Casimir inequalities for a spin-(½, 5/2, ½) Heisenberg strip with three sites, six squares and one hexagon per cell

Each cell n ∈ ℤ has spins aₙ, bₙ and cₙ of lengths ½, 5/2 and ½ (ħ = 1), and

H = Σₙ [aₙ·bₙ + aₙ·cₙ + cₙ·aₙ₊₂ + aₙ·aₙ₊₁ + bₙ·bₙ₊₁ + cₙ·cₙ₊₁].

Bound the ground-state energy per cell, e, in exact rationals by adding angular momenta.

Bounds and percentage ranges are rounded outwards (lower ends down, upper ends up). The gap and percentages come from the printed bounds.

Averaged over n, let x = ⟨aₙ·bₙ⟩, y = ⟨aₙ·cₙ + cₙ·aₙ₊₂⟩/2, z = ⟨aₙ·aₙ₊₁⟩, u = ⟨bₙ·bₙ₊₁⟩ and v = ⟨cₙ·cₙ₊₁⟩, so that e = x + 2y + z + u + v. A block here is two groups of spins, with one coupling inside each and one between them. The pairs in a group of total length A add up to [A(A + 1) − Σs(s + 1)]/2, and groups of lengths A ≥ B have a scalar product in [−B(A + 1), AB]. A block's lowest level, averaged over its images under the lattice's symmetries, is a linear inequality on the means, and a linear program combines these.

Single bonds give x ≥ −7/4, y ≥ −3/4, z ≥ −3/4, u ≥ −35/4 and v ≥ −3/4, so e ≥ −7/4 − 3/2 − 3/4 − 35/4 − 3/4 = −27/2 = −13.5.

Blocks of three spins:
- a₁·(b₁ + a₂) ≥ −½×(3 + 1), so x + z ≥ −2 (the last optimum had −5/2).
- c₁·(a₁ + a₃) ≥ −½×(1 + 1), so y ≥ −1/2 (was −3/4).
- b₂·(b₁ + b₃) ≥ −5/2×(5 + 1), so u ≥ −15/2 (was −35/4).
- c₂·(c₁ + c₃) ≥ −½×(1 + 1), so v ≥ −1/2 (was −3/4).
Then e = (x + z) + 2y + u + v ≥ −2 − 1 − 15/2 − 1/2 = −11. An optimal point is x = −3/2, y = −1/2, z = −1/2, u = −15/2, v = −1/2.

Blocks of four spins:
- a₃·(c₁ + b₃ + c₃) ≥ −½×(7/2 + 1), so x + 2y ≥ −9/4 (was −5/2).
- b₂·(b₁ + a₂ + b₃) ≥ −5/2×(11/2 + 1), so x + 2u ≥ −65/4 (was −33/2).
- a₂·(a₁ + c₂ + a₃) ≥ −½×(3/2 + 1), so y + 2z ≥ −5/4 (was −3/2).
- c₂·(c₁ + a₂ + c₃) ≥ −½×(3/2 + 1), so y + 2v ≥ −5/4 (was −3/2).
Then e = (1/2)(x + 2y) + (1/2)(x + 2u) + (1/2)(y + 2z) + (1/2)(y + 2v) ≥ −9/8 − 65/8 − 5/8 − 5/8 = −21/2 = −10.5. An optimal point is x = −17/12, y = −5/12, z = −5/12, u = −89/12, v = −5/12.

Blocks of five spins:
- a₂·(a₁ + b₂ + c₂ + a₃) ≥ −½×(4 + 1), so x + y + 2z ≥ −5/2 (was −8/3).
- a₃·(c₁ + a₂ + b₃ + c₃) ≥ −½×(4 + 1), so x + 2y + z ≥ −5/2 (was −8/3).
- a₃·(c₁ + a₂ + c₃ + a₄) ≥ −½×(2 + 1), so y + z ≥ −3/4 (was −5/6).
- c₂·(c₁ + a₂ + c₃ + a₄) ≥ −½×(2 + 1), so y + v ≥ −3/4 (was −5/6).
Then e = (1/4)(x + y + 2z) + (1/4)(x + 2y + z) + (1/2)(x + 2u) + (1/4)(y + z) + (y + v) ≥ −5/8 − 5/8 − 65/8 − 3/16 − 3/4 = −165/16 = −10.3125. An optimal point is x = −11/8, y = −3/8, z = −3/8, u = −119/16, v = −3/8.

Blocks of six spins:
- a₃·(c₁ + a₂ + b₃ + c₃ + a₄) ≥ −½×(9/2 + 1), so x + 2y + 2z ≥ −11/4 (was −23/8).
Then e = (1/2)(x + 2y + 2z) + (1/2)(x + 2u) + (y + v) ≥ −11/8 − 65/8 − 3/4 = −41/4 = −10.25. An optimal point is x = −5/4, y = −1/4, z = −1/2, u = −15/2, v = −1/2.

All two-group blocks of up to six among nine consecutive spins (ordered a₁, b₁, c₁, a₂, …), with 18 unknowns, stay at −41/4.

From above, take products of blocks in which two groups at full length are coupled to their least total spin. The projection theorem gives the moments, and a bond between blocks has their product. Periods of 1, 2 and 3 cells were searched.
- Single spins, repeated every two cells: point a₁, b₂, c₂ up and b₁, c₁, a₂ down. Then x = −5/4, y = −1/4, z = −1/4, u = −25/4 and v = −1/4, so e ≤ −17/2 = −8.5.
- Pairs: nothing lower was found.
- Up to four spins: nothing lower was found.

Numerically, locally translation-invariant density matrices on 8 spins certify e ≥ −10.134 (2 s for the best cluster tried), and a matrix-product state of bond dimension 32 certifies e ≤ −9.722 (2 s). The gap between the rational bounds −41/4 and −17/2 is 1.75, about 18% of |e| ≈ 9.722. By the numerical bounds, the rational lower bound's own error is 6 to 31% of that gap.

The matrix-product state has x = −1.425, y = −0.295, z = −0.284, u = −7.056 and v = −0.367 (uncertified). Its excess over −41/4, which includes its own error, is the sum of each inequality's slack times its multiplier:

inequality | slack | multiplier | product
x + 2y + 2z ≥ −11/4 | 0.167 | 1/2 | 0.084
x + 2u ≥ −65/4 | 0.713 | 1/2 | 0.357
y + v ≥ −3/4 | 0.088 | 1 | 0.088

These products, from the rounded means, add up to 0.529.

With coupling J on the v bonds, e = x + 2y + z + u + Jv. The inequalities above give:

J | optimal x, y, z, u, v | e ≥
0 to 1 | −5/4, −1/2, −1/4, −15/2, −1/4 | −10 − (1/4)J
1 to 4 | −5/4, −1/4, −1/2, −15/2, −1/2 | −39/4 − (1/2)J